Grand potential of free fermions on the bilayer trellis lattice with two types of bond at T = 1

The infinite bilayer trellis lattice has sites A, B, C and D in each cell (r₁,r₂). With a bare letter meaning cell 0, the bonds of type 1 are the translates of A–A(1,0), A–C, A–C(−1,0), A–C(0,−1), B–B(1,0), B–D, B–D(−1,0), B–D(0,−1), C–C(1,0) and D–D(1,0); those of type 2 are the translates of A–B and C–D. Spinless fermions hop with the one-particle matrix h, whose elements are −1 on type 1 and −2 on type 2, with site energies 1 on A and −1 on B, C, D measured from the chemical potential. With Boltzmann's constant 1, bound W = −1/4 − T ln 2 − Ω, where Ω is the grand potential per site.

Bounds are rounded outwards (lower ones down, upper ones up), and the gaps between them come from the printed numbers.

Over h's eigenvalues ε, Ω = ⟨ε⟩/2 − T⟨ln 2cosh(ε/2T)⟩. So W is the mean of g(x) = ln cosh((1/2)√x) over the spectrum of x = h². As a sum of T ln(1 + x/ν²) over Matsubara frequencies ν, g has derivatives of alternating sign. The largest absolute row sum of h is 8, so x ≤ 64.

Summing the squares in a row of hᵏ gives the diagonal of h²ᵏ.
At A, h²: 2² + 6×1² = 10; h⁴: 10² + 5×4² + 6×2² + 8×1² = 212; h⁶: 40² + 2×26² + 3×24² + 2×16² + 4×12² + 8² + 8×6² + 3×4² + 8×3² + 7×2² + 6×1² = 6274; h⁸: 212² + 4×144² + 128² + 2×104² + 4×84² + 72² + 2×49² + 2×48² + 4×42² + 7×32² + 10×24² + 16² + 15×8² + 4×6² + 14×4² + 4×2² + 6×1² = 230312.
At B, h²: 2² + 6×1² = 10; h⁴: 10² + 7×4² + 2×3² + 5×2² + 6×1² = 256; h⁶: 40² + 2×32² + 2×30² + 2×26² + 2×20² + 4×12² + 2×10² + 3×8² + 14×6² + 8×3² + 2² + 6×1² = 9154.
At C, h²: 2² + 6×1² = 10; h⁴: 10² + 6×4² + 2×3² + 6×2² + 6×1² = 244; h⁶: 44² + 3×28² + 3×24² + 2×20² + 2×18² + 4×12² + 8² + 8×6² + 6×4² + 8×3² + 3×2² + 6×1² = 8578.
At D, h²: 2² + 6×1² = 10; h⁴: 10² + 8×4² + 2×3² + 5×2² + 6×1² = 272; h⁶: 44² + 34² + 2×32² + 2×30² + 26² + 2×18² + 2×16² + 4×12² + 2×10² + 2×8² + 12×6² + 4² + 8×3² + 2² + 6×1² = 10210.

For k = 0, 1, …, the moments mₖ = ⟨xᵏ⟩ begin 1, 10, 246, 8554, 351528, 15828200, 752753490, 37081219234. The means of (64 − x)xᵏ begin 54, 394, 7190, 195928, 6669592, 260251310.

A Gauss, Radau or Lobatto rule replaces the spectrum by a few weighted nodes with the same moments up to order K, fixing none, one or both ends of x's range as nodes. The others are the roots of a polynomial that is orthogonal under the weight which vanishes at those ends. The rule integrates a Hermite interpolant of g, whose remainder has one sign, so rules with a node at 0 give lower bounds and the others upper bounds.
K = 1: Lobatto gives (27/32) g(0) + (5/32) g(64), so W ≥ 0.516.
   Gauss gives g(10), so W ≤ 0.930.
K = 2: Radau gives (73/123) g(0) + (50/123) g(123/5), so W ≥ 0.729.
   Radau gives 0.9523 g(197/27) + (73/1531) g(64) ≈ 0.688 + 0.158, so W ≤ 0.846.
K = 3: Lobatto gives 0.5064 g(0) + 0.4719 g(3595/197) + 0.02169 g(64) ≈ 0 + 0.687 + 0.072, so W ≥ 0.759.
   Gauss, from the roots of 73x² − 3047x + 12512, gives 0.8344 g(4.617) + 0.1656 g(37.12) ≈ 0.4101 + 0.3901, so W ≤ 0.801.
K = 4: Radau, from the roots of 6256x² − 352749x + 3326243, gives 0.4022 g(0) + 0.5102 g(11.97) + 0.08764 g(44.41) ≈ 0 + 0.545 + 0.231, so W ≥ 0.776.
   Radau, from the roots of 58256x² − 1936813x + 6374883, gives 0.7711 g(3.704) + 0.21787 g(29.54) + 0.011052 g(64) ≈ 0.313 + 0.442 + 0.037, so W ≤ 0.792.
K = 5: Lobatto, from the roots of x² − 47.809x + 375.17, gives 0.3587 g(0) + 0.5165 g(9.895) + 0.1188 g(37.91) + 0.006031 g(64) ≈ 0 + 0.4761 + 0.2836 + 0.0199, so W ≥ 0.7796.
   Gauss, from the roots of 1337729x³ − 95690216x² + 1556961062x − 3472751350, gives 0.66809 g(2.6443) + 0.277766 g(20.138) + 0.0541476 g(48.75) ≈ 0.20008 + 0.43382 + 0.15155, so W ≤ 0.7855.

Gaps are relative to the last row's midpoint, W ≈ 0.783, and some odd K are skipped.
K | W ≥ | W ≤ | gap/W
6 | 0.7821 | 0.7844 | 0.29%
7 | 0.78259 | 0.78347 | 0.11%
8 | 0.78290 | 0.78327 | 0.047%
10 | 0.783030 | 0.783089 | 0.0075%
12 | 0.783051 | 0.783062 | 0.0014%
14 | 0.7830550 | 0.7830568 | 0.00023%
15 | 0.78305539 | 0.78305613 | 9.5×10⁻⁵%
These rules and 20 exact moments took 0.2 s. The high-temperature series begins 5/4 − 41/32 + 4277/1440 − 248999/26880 ≈ −6.324, with growing terms. Over a range of T, K = 8 gives:
T | W ≥ | W ≤
4 | 0.294918 | 0.294919
2 | 0.518848 | 0.518850
1 | 0.78290 | 0.78327
1/2 | 1.0002 | 1.0086
1/4 | 1.129 | 1.162

Now reverse the hopping's sign on the B–D(0,−1) bonds.
At A, h²: 2² + 6×1² = 10; h⁴: 10² + 4×4² + 6×2² + 8×1² = 196; h⁶: 36² + 2×26² + 2×24² + 3×16² + 2×12² + 8² + 4×6² + 2×4² + 8×3² + 11×2² + 6×1² = 5218.
At B, h²: 2² + 6×1² = 10; h⁴: 10² + 6×4² + 2×3² + 5×2² + 6×1² = 240; h⁶: 36² + 2×32² + 2×30² + 26² + 2×20² + 18² + 2×12² + 2×10² + 2×8² + 10×6² + 4² + 8×3² + 5×2² + 6×1² = 8034.
At C, h²: 2² + 6×1² = 10; h⁴: 10² + 5×4² + 2×3² + 6×2² + 6×1² = 228; h⁶: 40² + 3×28² + 2×24² + 2×20² + 2×18² + 16² + 2×12² + 4×6² + 7×4² + 8×3² + 7×2² + 6×1² = 7458.
At D, h²: 2² + 6×1² = 10; h⁴: 10² + 7×4² + 2×3² + 5×2² + 6×1² = 256; h⁶: 40² + 34² + 2×32² + 2×30² + 3×18² + 2×16² + 2×12² + 2×10² + 2×8² + 8×6² + 8×3² + 5×2² + 6×1² = 9090.
The moments become 1, 10, 230, 7450, 281384, 11428200, …, first differing at m₂. With the same K for both models, it takes K = 4 to prove that this lowers Ω, by W ≥ 0.7919 against the old bound to more digits, W ≤ 0.7912.